Quantum bond vibrations in an acyclic C₁₄H₁₆ skeleton

In a Su–Schrieffer–Heeger model without Coulomb terms, 14 π electrons in all, each of spin ½, move on 14 carbon atoms, bonded along 1–2–3–4–5–6–7–8–9–10–11, 3–13–14, 9–12. The one-electron matrix h has −t on each of the 13 bonds, and each t is the coordinate of its own untruncated oscillator, with the potential (t − 1)²/κ and the quantum ω. In units of an unstrained bond's hopping, κ = 1 and ω = 0.1. Enclose the ground energy E, counted from the free oscillators' zero-point energy.

Bounds are rounded outwards (lower ones down, upper ones up), and both terms of a bond's energy are rounded so as to lower it. The tables' gaps come from the printed numbers.

At t = 1, det(x + h) = (x − 1)²(x + 1)²(x¹⁰ − 11x⁸ + 41x⁶ − 57x⁴ + 20x² − 1). The occupied Hückel levels are −2.069, −1.961, −1.546, −1.000, −1.000, −0.652, −0.244, which before rounding give −16.945. A Lewis structure that doubles 1–2, 3–4, 5–6, 7–8, 9–12, 10–11, 13–14, at t = 2, gives E ≤ −7·3 = −21.

At any geometry the electrons' energy is at least −tr|X|, with X = h − μ, and tr|X| ≤ tr(A + XA⁻¹X)/2 for every matrix A > 0. That is quadratic in the t's, so H lies above a set of softened harmonic oscillators. For μ = 0 and a diagonal A, each atom adds −A/2. A bond gains −ct², with c the mean of 1/A on its two atoms, and its ground energy is −c/(1 − κc) + (ω/2)(√(1 − κc) − 1).
A = 2.4, as in McClelland's bound, gives E ≥ −14·1.2 − 13(0.7143 + 0.0119) = −26.2406. Better, take A = 1.9 on the four atoms with one bond, 2.4 on the eight atoms with two bonds and 2.9 on the two atoms with three bonds:
three bonds of type 1–2: c = 215/456, 1 − κc = 241/456, energy −0.8922 − 0.0137
one bond of type 1–3: c = 240/551, 1 − κc = 311/551, energy −0.7718 − 0.0125
four bonds of type 2–2: c = 5/12, 1 − κc = 7/12, energy −0.7143 − 0.0119
five bonds of type 2–3: c = 265/696, 1 − κc = 431/696, energy −0.6149 − 0.0107
So E ≥ −(4·1.9 + 8·2.4 + 2·2.9)/2 − 3·0.9059 − 1·0.7843 − 4·0.7262 − 5·0.6256 = −25.8348.

From above, relaxing the bonds to t = 1 + κp, with p the bond order, moves the levels to −3.29, −3.09, −2.53, −1.94, −1.82, −1.32, −0.71, at an elastic cost of 6.321. From the unrounded levels, that determinant gives E ≤ −23.069, and mixing in states with one phonon and one electron–hole pair gives E ≤ −23.112 (40 ms). The unrounded levels' HOMO–LUMO gap goes from 0.489 to 1.424. The tables give upper minus lower bound relative to the upper bound's gain over Hückel, here 6.167. The choice A = |X|, with μ at the Fermi level, makes the inequality exact at one geometry. At the relaxed one its diagonal is 1.81, 2.27, 2.36, 2.07, 2.15, 2.10, 2.17, 2.07, 2.53, 2.25, 1.86, 1.67, 2.27, 1.81. The first two rows are worked above, and each later bound is a separate certificate with a full matrix A.
A | E ≥ | gap
a number | −26.2406 | 51%
by number of bonds | −25.8348 | 44%
|X| with every t ≈ 1.64 | no bound: the oscillators are unstable | undefined
|X| at the relaxed geometry | −23.315 | 3.3%
optimized (10 ms) | −23.312 | 3.2%

At the relaxed geometry the comparison potential touches the true one and is convex, so for classical nuclei that geometry is the global minimum (to 10⁻⁶ in energy). The optimized A leaves frequencies of 0.39, 0.46, 0.51, 0.54, 0.55, 0.62, 0.64, 0.70, 0.73, 0.75, 0.76, 0.78, 0.79 times ω. Against the determinant it loses 0.243, 1.3% of that in the potential's minimum and 98.7% in zero-point energy, while the phonon admixture gains 0.043. Uncertified:
bonds | Hückel p | relaxed t | mean t in the lower bound
1–2, 13–14 | 0.88 | 1.94 | 1.92
2–3, 3–13 | 0.45 | 1.34 | 1.35
3–4 | 0.67 | 1.80 | 1.77
4–5 | 0.58 | 1.43 | 1.46
5–6 | 0.71 | 1.83 | 1.80
6–7 | 0.55 | 1.41 | 1.43
7–8 | 0.75 | 1.86 | 1.83
8–9 | 0.46 | 1.35 | 1.36
9–10 | 0.40 | 1.30 | 1.31
9–12 | 0.78 | 1.89 | 1.87
10–11 | 0.91 | 1.95 | 1.94

one change | range of relaxed t | E ≥, relaxed A | E ≥, optimized A | E ≤ | gap
ω = 0.03 | as above | −23.144 | −23.143 | −23.082 | 0.99%
ω = 0.3 | as above | −23.804 | −23.776 | −23.188 | 9.4%
ω = 0.5 | as above | −24.294 | −24.219 | −23.254 | 15%
ω = 1 | as above | −25.517 | −25.253 | −23.391 | 29%
κ = 0.1 | 1.04 to 1.09 | −17.578 | −17.578 | −17.546 | 5.3%
κ = 0.2 | 1.08 to 1.18 | −18.210 | −18.210 | −18.151 | 4.9%
κ = 0.3 | 1.11 to 1.28 | −18.844 | −18.842 | −18.759 | 4.6%
κ = 1.2 | 1.35 to 2.15 | −24.610 | −24.607 | −24.386 | 3.0%
κ = 1.5 | 1.40 to 2.44 | −26.571 | −26.568 | −26.322 | 2.6%